The spinless Salpeter equation for a particle of mass 1 in the Yukawa potential

In the continuum in three dimensions (ħ = c = 1), H = √(p² + 1) + V(r), with V = −0.35e^(−0.06r)/r. Bound the lowest level E for ℓ = 0 and 1. Gaps are relative to the binding energy below 1.

Bounds are rounded outwards (lower ones down, upper ones up). Gaps and other percentages come from the printed numbers.

Two local substitutes for the root give lower bounds. One is Herbst's inequality, which in the sector ℓ is |p| ≥ C/r with C = 2Γ(ℓ/2 + 1)²/Γ(ℓ/2 + ½)². It's applied after √(p² + 1) ≥ s|p| + √(1 − s²) for any s in [0, 1]. The other uses that the square root is operator monotone: for any φ(r), 1 + p² ≥ M = 1 + φ′ + (2ℓ + 2)φ/r − φ², so H ≥ V + √M if M ≥ 0. From above, the root lies below each tangent (1 + p² + μ²)/(2μ), which gives a Schrödinger operator, and Ritz's method can take it exactly in momentum space. All bounds are proved in interval arithmetic. Brackets show the gap to the best bound on the other side.

For ℓ = 0, where the binding energy is about 0.0513 (uncertified):
- With C = 2/π and s = 0.55, V + 0.55C/r ≥ 0, with its minimum at r → ∞, and the mass adds about 0.83516, so E ≥ 0.835 (222%).
- φ = 0.246/r + 0.346r/√(0.25 + r²) gives M = 0.185484/r² + 1 + 0.867768/√(0.25 + r²) − 0.119716r²/(0.25 + r²) − 0.346r²/(0.25 + r²)^(3/2) and E ≥ 0.9382 (21%), tightest at r ≈ 0.24, 1.7 and ∞.
- φ = 0.255/r + 0.327r/√(0.25 + r²) + 0.33r/(25 + r²) gives M = 0.189975/r² + 1 + 0.81423/√(0.25 + r²) − 0.106929r²/(0.25 + r²) + 0.8217/(25 + r²) − 0.327r²/(0.25 + r²)^(3/2) − 0.21582r²/((25 + r²)√(0.25 + r²)) − 0.7689r²/(25 + r²)² and E ≥ 0.9413 (15%), tightest at r ≈ 4.4.
- φ = 0.15/r + 0.33r/√(0.25 + r²) + 0.28r/(25 + r²) + 0.079r/(0.01 + r²) gives E ≥ 0.9434 (11%), tightest at r ≈ 1.7 and 4.5.
- The best φ solves a Klein–Gordon problem: a validated node count shows 1 + p² ≥ max(0.9448 − V, 0)², so E ≥ 0.9448 (8.2%).
- The nonrelativistic tangent μ = 1 adds 1 to the level of p²/2 + V, at most −0.04269, so E ≤ 0.9574 (25%).
- The tangent μ = 1.065 adds about 1.00198 to the level of p²/2.13 + V, at most −0.04654, so E ≤ 0.9555 (21%).
- The radial function e^(−0.42r) has ⟨V⟩ = −2401/18750 ≈ −0.12805 and ⟨p²⟩ = 0.1764, so Jensen's inequality would put its kinetic term below 1.08462. Its momentum density, ∝ p²/(p² + 0.1764)⁴, gives about 1.07907, so E ≤ 0.9511 (12%).
- Polynomials of 4, 6 and 8 terms times e^(−0.8r) give E ≤ 0.95003, 0.94916 and 0.94900 (0.8 s).
So 0.9448 ≤ E ≤ 0.94900, a gap of 8.2%. The last Ritz step gained 3.8% of that.

For ℓ = 1, where the binding energy is about 0.00169 (uncertified):
- With C = π/2 and s = 0.23, V + 0.23C/r ≥ 0, with its minimum at r → ∞, and the mass adds about 0.973191, so E ≥ 0.9731 (1490%).
- φ = 0.042/r + 9.1/(50 + r) gives M = 0.124236/r² + 1 + 35.6356/(r(50 + r)) − 91.91/(50 + r)² and E ≥ 0.99814 (10%), tightest at r ≈ 13.
- φ = 0.054/r + 8.098/(50 + r) + 0.01648r/(2 + r) gives M = 0.159084/r² + 1 + 0.08062016/(2 + r) + 31.517416/(r(50 + r)) − 0.01648r/(2 + r)² − 0.0002715904r²/(2 + r)² − 0.26691008r/((2 + r)(50 + r)) − 73.675604/(50 + r)² and E ≥ 0.9983042 (0.48%), tightest at r ≈ 9.9 and 27.
- The best φ gives E ≥ 0.9983092 (0.18%).
- The nonrelativistic tangent μ = 1 adds 1 to the level of p²/2 + V, at most −0.00156342, so E ≤ 0.9984366 (7.5%).
- The tangent μ = 1.0092 adds about 1.00004193 to the level of p²/2.0184 + V, at most −0.00164658, so E ≤ 0.9983954 (5.1%).
- The radial function r e^(−0.14r) has ⟨V⟩ = −117649/10440125 ≈ −0.011268926 and ⟨p²⟩ = 0.0196, so Jensen's inequality would put its kinetic term below 1.00975245. Its momentum density, ∝ p⁴/(p² + 0.0196)⁶, gives about 1.009694527, so E ≤ 0.9984257 (6.9%).
- Polynomials of 4, 6 and 8 terms times r e^(−0.2r) give E ≤ 0.9983402, 0.9983147 and 0.9983123 (1 s).
So 0.9983092 ≤ E ≤ 0.9983123, a gap of 0.18%.

The step from ℓ = 0 to ℓ = 1 is therefore between 0.0493 and 0.0536.